O(6) quantum rotors on the square–octagon lattice

Each site of the infinite square–octagon lattice (the 4.8.8 tiling, whose squares are joined by link bonds) has a unit vector n with 6 components, whose squared angular momentum L² has levels l(l + 4). A site has 2 square bonds and 1 link bond.
H = ½ Σ L_i² − 40 Σ_square n_i·n_j − 10 Σ_link n_i·n_j.
Bound the ground-state energy per site, e.

Bounds are rounded outwards (lower ones down, upper ones up). Gaps come from the printed bounds.

Write the coupling as −45n·γn, where the matrix γ has 4/9 on square bonds and 1/9 on link bonds. Then −1 ≤ γ ≤ 1, and dropping L² gives e ≥ −45. Next give each bond the share |γ_ij| of its ends' kinetic energy. Its ground state is rotation invariant, and there it is |γ_ij| times the pendulum L² − 90 cos θ, with cos θ = n_i·n_j, which is tridiagonal on the zonal harmonics C_l, since cos θ C_l = ((l + 4)C_(l+1) + l C_(l−1))/(2l + 4). Its off-diagonal entries are negative, so putting any positive numbers in place of the C_l bounds it by the least ratio of a row's value to its C_l. Successive ratios C_l/C_(l−1) = 0.672, 0.576, 0.495, 0.427, 0.371, 0.326, 0.297, 0.352, 1, 1, … give at least −60.53. The shares add up to ½ per site, so e ≥ −30.265.

Completing a square gives L_i² ≥ div F_i − F_i² for any tangent field F_i. For a matrix B = b(γ), let F_i be the part of (Bn)_i tangent to the sphere, and s = n_i·(Bn)_i. Then L_i² ≥ 5(B_ii − s) + s² − (Bn)_i², and s² − 5s ≥ −25/4. What is left of H is a quadratic form in unit vectors, which its extreme eigenvalue bounds, so
e ≥ (5/2) tr b − 25/8 − ½ max(b² + 90γ),
with the trace taken per site and the maximum over −1 ≤ γ ≤ 1. Closed walks, with steps u = 4/9 and v = 1/9, give tr γ² = 2u² + v² = 11/27, tr γ⁴ = 8u⁴ + 8u²v² + v⁴ = 2177/6561 and tr γ⁶ = 32u⁶ + 60u⁴v² + 18u²v⁴ + v⁶ ≈ 0.276, while tr γ = tr γ³ = tr γ⁵ = 0.
b = 7.42 − 6.06γ has tr b = 7.42 and b² + 90γ = 55.0564 + 0.0696γ + 36.7236γ² ≤ 91.85, so e ≥ −30.500.
b = 9.25 − 5.98γ − 2.42γ² has tr b ≈ 8.26407 and b² + 90γ = 85.5625 − 20.63γ − 9.0096γ² + 28.9432γ³ + 5.8564γ⁴ ≤ 90.723, so e ≥ −27.827.
b = 9.51 − 4.73γ − 2.47γ² − 1.66γ³ has tr b ≈ 8.50370 and b² + 90γ = 90.4401 + 0.0354γ − 24.6065γ² − 8.207γ³ + 21.8045γ⁴ + 8.2004γ⁵ + 2.7556γ⁶ ≤ 90.441, so e ≥ −27.087.
The spherical model's b = √(90 − 90γ) has tr b ≥ 8.7294 by Gauss quadrature, so e ≥ −26.302, which is the spin-wave energy less 25/8, but for rounding and the error of that quadrature.

From above, independent rotors with |ψ|² = exp(κ cos θ) have ⟨cos θ⟩ = m(κ) = I₃(κ)/I₂(κ) and energy (5/8)κm − 45m². At κ = 17, m = 0.85982 and e ≤ −24.132. If |ψ|² is the distribution of the directions of correlated Gaussian vectors, the bound is only −23.402.

The table collects the lower bounds, by the degree of b. Gaps to −24.132 are relative to the best trial state's zero-point energy, −24.132 + 45 = 20.868.
method | e ≥ | gap | seconds
single bonds | −30.265 | 29% | –
degree 1 | −30.500 | 31% | 0.006
degree 2 | −27.827 | 18% | 0.009
degree 3 | −27.087 | 14% | 0.01
degree 5 | −26.802 | 13% | 0.02
degree 8 | −26.397 | 11% | 0.1
square root | −26.302 | 10% | 0.1
So −26.302 ≤ e ≤ −24.132. Second-order perturbation theory gives −(1600 + 1/2 × 100)/30 ≈ −55.000, below the proved floor. Spin waves give −45 + 5/2 × 8.730 ≈ −23.18, above a trial state.

With N components, the coupling scaled as N(N − 1), and the better lower bound's gap relative to the size of the upper bound:
N | factor | e ≥ (bonds) | e ≥ (square root) | e ≤ | state | gap
2 | 1/15 | −2.168 | −1.999 | −1.835 | product | 8.9%
3 | 0.2 | −6.26 | −5.60 | −5.14 | product | 8.9%
5 | 2/3 | −20.31 | −17.75 | −16.28 | product | 9.0%
9 | 2.4 | −71.89 | −61.91 | −57.40 | Gaussian | 7.9%
16 | 8 | −237.50 | −202.95 | −194.71 | Gaussian | 4.2%
32 | 496/15 | −975.95 | −830.07 | −813.26 | Gaussian | 2.1%